Weighted clusters for the SU(3) Heisenberg model on the anisotropic J₁–J₂ square lattice, J = (0.2, 1, 0.8)

SU(3) spins, each with three colours, sit on the infinite anisotropic J₁–J₂ square lattice (chains coupled by rungs and diagonals). Its 2D cell has one site (A), and A(1,0) is A shifted by (1,0) cells. Each cell's four bonds form three symmetry classes:
class 1, J₁ = 0.2: A–A(1,0) (making chains)
class 2, J₂ = 1: A–A(0,1) (making chains)
class 3, J₃ = 0.8: A–A(1,1), A–A(1,−1) (second neighbours, making separate nets)
H = Σ J Pᵢⱼ counts each bond once. Pᵢⱼ swaps two sites' colours. Bound the ground-state energy per site, e.

Bounds are rounded outwards (lower ones down, upper ones up). Unless stated otherwise, gaps and percentages come from the printed numbers.

Let p₁, p₂, p₃ be the means of ⟨P⟩ over each class. Then e = 0.2 p₁ + p₂ + 1.6 p₃. The contents of Young diagrams with at most three rows show 2p₂ + 4p₃ ≥ −2 on a six-arm star (A, A(0,1), A(0,−1), A(1,1), A(1,−1), A(−1,1), A(−1,−1)), 2p₁ + 2p₂ + 4p₃ ≥ −2 on an eight-arm star and p₁ + 4p₂ + 4p₃ ≥ −3 on a complete multipartite graph of 1 + 1 + 4 sites (A, A(1,0), A(0,1), A(0,−1), A(1,1), A(1,−1)). Multiplying by 0.25, 0.05 and 0.1 and summing gives e ≥ −0.9000.

Any state bounds e from above. These repeat a unit along the given cell vectors, perhaps with commuting or disjoint gates on top, so that interval arithmetic can evaluate them on the infinite lattice.
optimized unit | repeated by | e ≤
four unentangled spins | (2,0) (1,−2) | 0.1 + 10⁻⁶
two 9-site clusters | (3,3) (3,−3) | −0.1872
one 9-site cluster joined by three 3-site gates | (3,0) (1,3) | −0.2950

For Anderson's cluster bound, spread one cell's total couplings, 0.2 for p₁, 1 for p₂ and 1.6 for p₃, over the matching terms in a cluster, to make an operator W. Averaged over its symmetry copies, ⟨W⟩ = e in the ground state, so e ≥ λ for its lowest eigenvalue λ. The weights can be tuned, and other terms added with weights that cancel over equivalent places, since neither changes that average. These are five of 38 clusters tried with tuned weights, each the best trade-off of bound and simplicity in its size range, except IV, picked as a weaker contrast:
I, a triangle with two of its twelve neighbours: A, A(−1,0), A(0,1), A(−1,1), A(0,−1)
II, A with six of its eight neighbours: A, A(−1,0), A(1,0), A(0,1), A(0,−1), A(−1,1), A(−1,−1)
III, A with its eight neighbours: A, A(0,1), A(0,−1), A(1,0), A(−1,0), A(1,1), A(1,−1), A(−1,1), A(−1,−1)
IV, a class-3 square with three of its 17 neighbours and two further sites: A, A(1,1), A(2,0), A(1,−1), A(1,0), A(−1,0), A(3,0), A(−2,0), A(4,0)
V, A with its eight neighbours and two further sites: A, A(0,1), A(0,−1), A(1,0), A(−1,0), A(0,2), A(0,−2), A(1,1), A(1,−1), A(−1,1), A(−1,−1)

The table has certified lower bounds on e, with the number of free weights in brackets. The gap is from a row's best bound to the best trial state's energy, relative to 1.2283, that state's depth below the infinite-temperature energy 14/15.
cluster | sites | bonds by class | equal weights | tuned weights | added pair terms | added three-site terms | gap | seconds
I | 5 | 2+3+3 | −1.3732 | −1.2621 (5) | none free | −1.2611 (10) | 79% | 0.1
II | 7 | 4+4+6 | −1.1567 | −0.9473 (5) | −0.9473 (6) | −0.8470 (16) | 45% | 0.5
III | 9 | 6+6+8 | −1.0186 | −0.7239 (3) | −0.7231 (5) | −0.6893 (16) | 32% | 2
IV | 9 | 6+2+4 | −1.4034 | −1.3841 (2) | −1.3546 (6) | −1.2393 (16) | 77% | 1
V | 11 | 6+8+12 | −0.8112 | −0.7104 (5) | −0.7070 (9) | not run | 34% | 11
On III, tuned weights close 41% of the gap from −1.0186, added pair terms 0.11% and added three-site terms 4.7%. The 7 sites of II beat the 9 of IV by 0.3923.

Number the sites of V from 1 to 11. Each row's terms share its weight evenly.
for | terms | equal weight | mean in a ground state of that W | tuned weight
p₁ | 1–4, 1–5 | 1/15 | 0.483 | 0.216
p₁ | 2–8, 2–10, 3–9, 3–11 | 2/15 | −0.032 | −0.016
p₂ | 1–2, 1–3 | 0.25 | −0.317 | 0.663
p₂ | 2–6, 3–7 | 0.25 | 0.006 | 0.077
p₂ | 4–8, 4–9, 5–10, 5–11 | 0.5 | −0.340 | 0.26
p₃ | 1–8, 1–9, 1–10, 1–11 | 8/15 | −0.217 | 1.154
p₃ | 2–4, 2–5, 3–4, 3–5 | 8/15 | −0.326 | 0.351
p₃ | 6–8, 6–10, 7–9, 7–11 | 8/15 | −0.566 | 0.095
Equal weights let p₃ be −0.566 on 6–8 but −0.217 on the equivalent 1–8. Tuning gives these two terms the weights 0.024 and 0.29, and both means become −0.319 in a mixture of the tuned W's lowest states. For the Young diagrams [4,4,3], [5,3,3], [5,4,2], [5,5,1], [6,3,2], W's lowest levels are −0.7104, −0.7104, −0.7031, −0.6808, −0.6444, and no other sector goes below the least of them. With these rounded weights, interval Cholesky factorization proves W ≥ −0.7104, so e ≥ −0.7104.

That optimum still tells apart operators that the lattice makes equivalent. Added terms equalize the sets (a), (b) and (c) in turn.
set | added terms | mean just before its turn | weight
(a) | P on 4–5 | 0.120 | −0.007
(a) | P on 8–10, 9–11 | 0.323 | 0.007
(b) | P on 1–6, 1–7 | 0.654 | −0.02
(b) | P on 2–3 | 0.697 | 0.007
(b) | P on 8–9, 10–11 | 0.749 | 0.013
(c) | P on 2–9, 2–11, 3–8, 3–10 | −0.025 | −0.015
(c) | P on 4–6, 4–7, 5–6, 5–7 | 0.090 | 0.015
The eight earlier weights are now 0.186, 0.014, 0.637, 0.088, 0.275, 1.116, 0.356, 0.128. With this rounding, W ≥ −0.7071, so e ≥ −0.7071, a gain of 0.0033. With unrounded weights, the three steps bring 40%, 22% and 38% of the gain. The table's −0.7070 comes from a separate certificate, with the weights tuned to seven decimals.

The best lower bound is the table's entry for III with added three-site terms, whose certificate isn't printed. So −0.6893 ≤ e ≤ −0.2950, which is 0.3950 to 0.7893 below the unentangled state's 0.1. Diagonalizing 9 sites with periods (3,0) (0,3) gives an uncertified −0.6823.
uncertified mean | optimum of cluster III | best trial state | difference × coefficient in e
p₁ | 0.5696 | 0.8071 | 0.0475
p₂ | −0.2676 | −0.4002 | −0.1326
p₃ | −0.3348 | −0.0351 | 0.4795
The last column adds up to 0.3944, which differs from cluster III's gap of 0.3943 owing to rounding.

Retuning cluster III, without added terms, at other values of J₁ gives these bounds, beside its uncertified means:
J₁ | e ≥ | p₁ | p₂ | p₃
−0.4 | −1.2744 | 0.99 | −0.41 | −0.29
−0.2 | −1.0759 | 0.99 | −0.43 | −0.28
0 | −0.8783 | 0.98 | −0.45 | −0.27
0.4 | −0.6523 | 0.25 | −0.26 | −0.31
0.6 | −0.6174 | 0.12 | −0.26 | −0.27
1 | −0.6278 | −0.16 | −0.16 | −0.20
Used as a trial state at another J₁, the original ground state has energy e + (p₁)(J₁ − 0.2), which can't be below that row's bound. Since e ≤ −0.2950, J₁ = 1 gives p₁ ≥ (−0.6278 + 0.2950)/0.8 ≥ −0.416.